Two atoms in a one-dimensional trap with a point barrier

Atoms A and B of masses 2 and 1 move on a continuous line, each in a harmonic trap with ħ = ω = 1, at whose centre sits a fixed point barrier C. Pairs repel by gδ(x − x′), with g(AB) = 0.5, g(AC) = 10 and g(BC) = 2. E is the lowest level of odd parity.

Bounds are rounded outwards (lower ones down, upper ones up). Gaps come from the printed numbers.

In mass-scaled coordinates this is a plane oscillator, where a pair of reduced mass μ makes a δ line of strength γ = g√μ: 0.5√(2/3) = 0.40825 for AB, 10√2 = 14.142 for AC and 2√1 = 2.0000 for BC. Each ordering fills a wedge of angle φ, with cos²φ = (2/3) × 2/2² = 1/3 (54.736°) for BAC, cos²φ = (2/3) × 1/1² = 2/3 (35.264°) for ABC and φ = 90° for ACB. Free levels are 2, 2, 4, 4, 4, 4, 6, 6, …, and hard cores on all three pairs give 1 + 180°/90.000° in ACB, so 2 ≤ E ≤ 3.

In the free states with (1, 0) and (0, 1) quanta along and across AB, √π V = 0.40825 × [[1, 0], [0, 0]] + 14.142 × [[1/3, 0.4714], [0.4714, 2/3]] + 2.0000 × [[2/3, −0.4714], [−0.4714, 1/3]] ≈ [[6.456, 5.724], [5.724, 10.095]], with eigenvalues 2.269 and 14.282, so first order estimates 2 + 2.269/√π = 3.280, beyond even the hard-core value.

Weinstein weakens each line by letting it act on only n Hermite modes. With G their free resolvent, each negative eigenvalue of 1/γ + G(ε) is a level lifted above ε. Take ε = 2.67 and the mode x exp(−x²/2), which leaves 1.17 for the motion across. On one line G = Γ(−0.335)/2Γ(0.165) = −0.36005. Between lines whose directions differ by θ, √π G = Σⱼ C(2j, j) 4⁻ʲ cos²ʲ⁻¹θ (cos²θ − 2j sin²θ)/(2j + 2 − ε):
AB and AC, θ = 54.736°: √(1/3) × [−1/0.67 − (1/2)/1.33 − (7/24)/3.33 − (55/432)/5.33 − (175/3456)/7.33 + …], so the whole series gives G = −0.64816
AB and BC, θ = 35.264°: √(2/3) × [−1/0.67 − (1/6)/3.33 − (5/27)/5.33 − (35/216)/7.33 + …], so G = −0.75424
AC and BC, θ = 180° − 90.000°: G = 0 at a right angle.
On AB, AC and BC, 1/γ + G = [[2.44949 − 0.36005, −0.64816, −0.75424], [−0.64816, 0.07071 − 0.36005, 0], [−0.75424, 0, 0.50000 − 0.36005]], with eigenvalues −0.527, −0.016 and 2.48. Of two free levels under 2.67, none can stay, so E ≥ 2.67. At 2.72, [[2.158, −0.620, −0.707], [−0.620, −0.221, 0], [−0.707, 0, 0.208]] lifts one of two, too few.

Rayleigh–Ritz with polynomials in each wedge's polar coordinates gives upper bounds. Gaps are relative to the shift from 2, about 0.682.
n | trial functions | lower | upper | gap | time
1 | 6 | 2.67 | 2.84 | 25% | 70 ms
2 | 18 | 2.6818 | 2.6859 | 0.60% | 80 ms
4 | 60 | 2.682044 | 2.682080 | 0.0053% | 90 ms
8 | 126 | 2.6820697 | 2.6820746 | 0.00072% | 0.16 s
16 | 270 | 2.68207360 | 2.68207445 | 0.00012% | 0.36 s
So 2.68207360 ≤ E ≤ 2.68207445. Eight modes give 2.583 without AB (whose trial ⟨V⟩ is 0.050), 2.052 without AC (whose trial ⟨V⟩ is 0.008) and 2.118 without BC (whose trial ⟨V⟩ is 0.239).

The same methods enclose the other low levels of this symmetry.
level | free | bounds (lower at n = 8) | all cores hard
second | 2 | [3.102697, 3.102727] | 1 + 180°/54.736° ≈ 4.289 in BAC
third | 4 | [4.463658, 4.463664] | 3 + 180°/90.000° ≈ 5.000 in ACB
fourth | 4 | [4.656008, 4.656021] | 1 + 360°/90.000° ≈ 5.000 in ACB
fifth | 4 | [4.959643, 4.959644] | 1 + 180°/35.264° ≈ 6.104 in ABC
sixth | 4 | [5.06290, 5.06302] | 3 + 180°/54.736° ≈ 6.289 in BAC

Scaling all couplings:
g(AB), g(AC), g(BC) | lower at n = 16 | upper
0.05, 1, 0.2 | 2.1195509 | 2.1195510
0.25, 5, 1 | 2.4600366 | 2.4600371
1, 20, 4 | 2.8424231 | 2.8424239
5, 100, 20 | 2.9684798 | 2.9684805